Quenched free energy of a disordered interface between two walls

An interface has heights 0 to 3, and at each step stays level, with weight x, or moves by one. It then gains the weight u at height 0 or v at height 3. Steps are independently of type A with v = 3 or B with v = 1, with probabilities 4/5 and 1/5, and x = 3 and u = 1 throughout. Bound γ = lim ⟨ln Z⟩/N = −βf per step.

Bounds are rounded outwards (lower ones down, upper ones up), as are the least and greatest ratios below. Gaps come from the printed numbers.

The state is the height. From the old state (row) to the new (column), the transfer matrices are A = [3 1 0 0; 1 3 1 0; 0 1 3 3; 0 0 1 9] and B = [3 1 0 0; 1 3 1 0; 0 1 3 1; 0 0 1 3].

By Jensen, averaging Z itself bounds γ from above: (4/5)A + (1/5)B = [15 5 0 0; 5 15 5 0; 0 5 15 13; 0 0 5 39]/5 has the characteristic polynomial 5λ⁴ − 84λ³ + 463λ² − 1002λ + 715 and top eigenvalue 8.3085, so γ ≤ 2.1173. Multiplying each type's matrix by some c > 0 only adds ⟨ln c⟩ to γ, but can improve this annealed bound (Morita). Annealing shifts the types' frequencies to 0.912 and 0.088, and c = (2, 5) counters that. It gives [39 13 0 0; 13 39 13 0; 0 13 39 29; 0 0 13 87]/5, with eigenvalue 18.8497, and subtracting (4/5) ln 2 + (1/5) ln 5 leaves γ ≤ 2.0601. Such weights on runs of 2, 3 and 4 steps give 2.06002, 2.06000 and 2.06000. From below, ln Z is convex in the entries' logarithms, so each entry may be replaced by its geometric mean: [3 1 0 0; 1 3 1 0; 0 1 3 2.4082; 0 0 1 7.2247] has eigenvalue 7.7556, and γ ≥ 2.0484.

End the product of matrices with the column e = (1, 2, 4, 2), which doesn't change γ. A step M after the k steps W multiplies Z by a weighted mean of the ratios of WMe's components to We's, whatever came earlier. So the mean logarithms of the least and greatest ratio bound γ.
k = 0: Ae = (5, 11, 20, 22): 5 to 11; Be = (5, 11, 16, 10): 4 to 11/2. So (4/5) ln 5 + (1/5) ln 4 ≤ γ ≤ (4/5) ln 11 + (1/5) ln(11/2), or 1.564 ≤ γ ≤ 2.260.
k = 1: AAe = (26, 58, 137, 218): 26/5 to 109/11; ABe = (26, 54, 89, 106): 89/20 to 26/5; BAe = (26, 58, 93, 86): 26/5 to 43/5; BBe = (26, 54, 69, 46): 69/16 to 26/5. So (4/5) ln(26/5) + (4/25) ln(89/20) + (1/25) ln(69/16) ≤ γ ≤ (16/25) ln(109/11) + (1/5) ln(26/5) + (4/25) ln(43/5), or 1.616 ≤ γ ≤ 2.142.
k = 2: AAAe = (136, 337, 1123, 2099): 68/13 to 9.629; AABe = (132, 277, 639, 1043): 639/137 to 66/13; ABAe = (136, 293, 595, 867): 68/13 to 867/106; ABBe = (132, 257, 399, 483): 399/89 to 66/13; BAAe = (136, 337, 687, 791): 68/13 to 791/86; BABe = (132, 277, 427, 407): 427/93 to 66/13; BBAe = (136, 293, 423, 351): 68/13 to 351/46; BBBe = (132, 257, 307, 207): 307/69 to 66/13. The unrounded ratios give 1.629 ≤ γ ≤ 2.103.
k = 3: AAAAe = (745, 2270, 10003, 20014): 745/136 to 9.536; AAABe = (673, 1602, 5323, 10026): 4.739 to 673/136; AABAe = (701, 1610, 4679, 8398): 701/132 to 8.052; AABBe = (653, 1302, 2903, 4746): 4.543 to 653/132; ABAAe = (745, 1834, 4771, 7806): 745/136 to 9.004; ABABe = (673, 1390, 2779, 4090): 397/85 to 673/136; ABBAe = (701, 1438, 2615, 3582): 701/132 to 7.417; ABBBe = (653, 1210, 1799, 2170): 310/69 to 653/132; BAAAe = (745, 2270, 5805, 7420): 745/136 to 9.381; BAABe = (673, 1602, 3237, 3768): 4.711 to 673/136; BABAe = (701, 1610, 2945, 3196): 701/132 to 7.853; BABBe = (653, 1302, 1937, 1848): 4.536 to 653/132; BBAAe = (745, 1834, 3189, 3060): 745/136 to 340/39; BBABe = (673, 1390, 1965, 1648): 655/141 to 673/136; BBBAe = (701, 1438, 1913, 1476): 701/132 to 164/23; BBBBe = (653, 1210, 1385, 928): 928/207 to 653/132. The unrounded ratios give 1.664 ≤ γ ≤ 2.084.

Gaps are relative to the plain annealed bound's excess over the last row's midpoint, 0.0575.
k | sequences | γ ≥ | γ ≤ | gap | time
3 | 16 | 1.664 | 2.084 | 730% | <0.01 s
4 | 32 | 1.728 | 2.074 | 602% | <0.01 s
5 | 64 | 1.809 | 2.068 | 450% | <0.01 s
6 | 128 | 1.887 | 2.065 | 310% | <0.01 s
7 | 256 | 1.948 | 2.063 | 200% | <0.01 s
8 | 512 | 1.990 | 2.062 | 125% | <0.01 s
10 | 2,048 | 2.035 | 2.061 | 45% | 0.01 s
12 | 8,192 | 2.0514 | 2.0602 | 15% | 0.06 s
14 | 32,768 | 2.0571 | 2.0601 | 5.2% | 0.2 s
16 | 131,072 | 2.05902 | 2.06002 | 1.7% | 0.8 s
18 | 524,288 | 2.05966 | 2.06000 | 0.59% | 3 s

The periodic chain AABAA = [543 590 339 495; 592 876 895 2547; 363 1013 2706 13176; 221 1161 4832 26577] grows at 2.0560 per step, below γ. Long pure stretches, with eigenvalues 9.4749 and (7 + √5)/2, give 2.1049, above γ.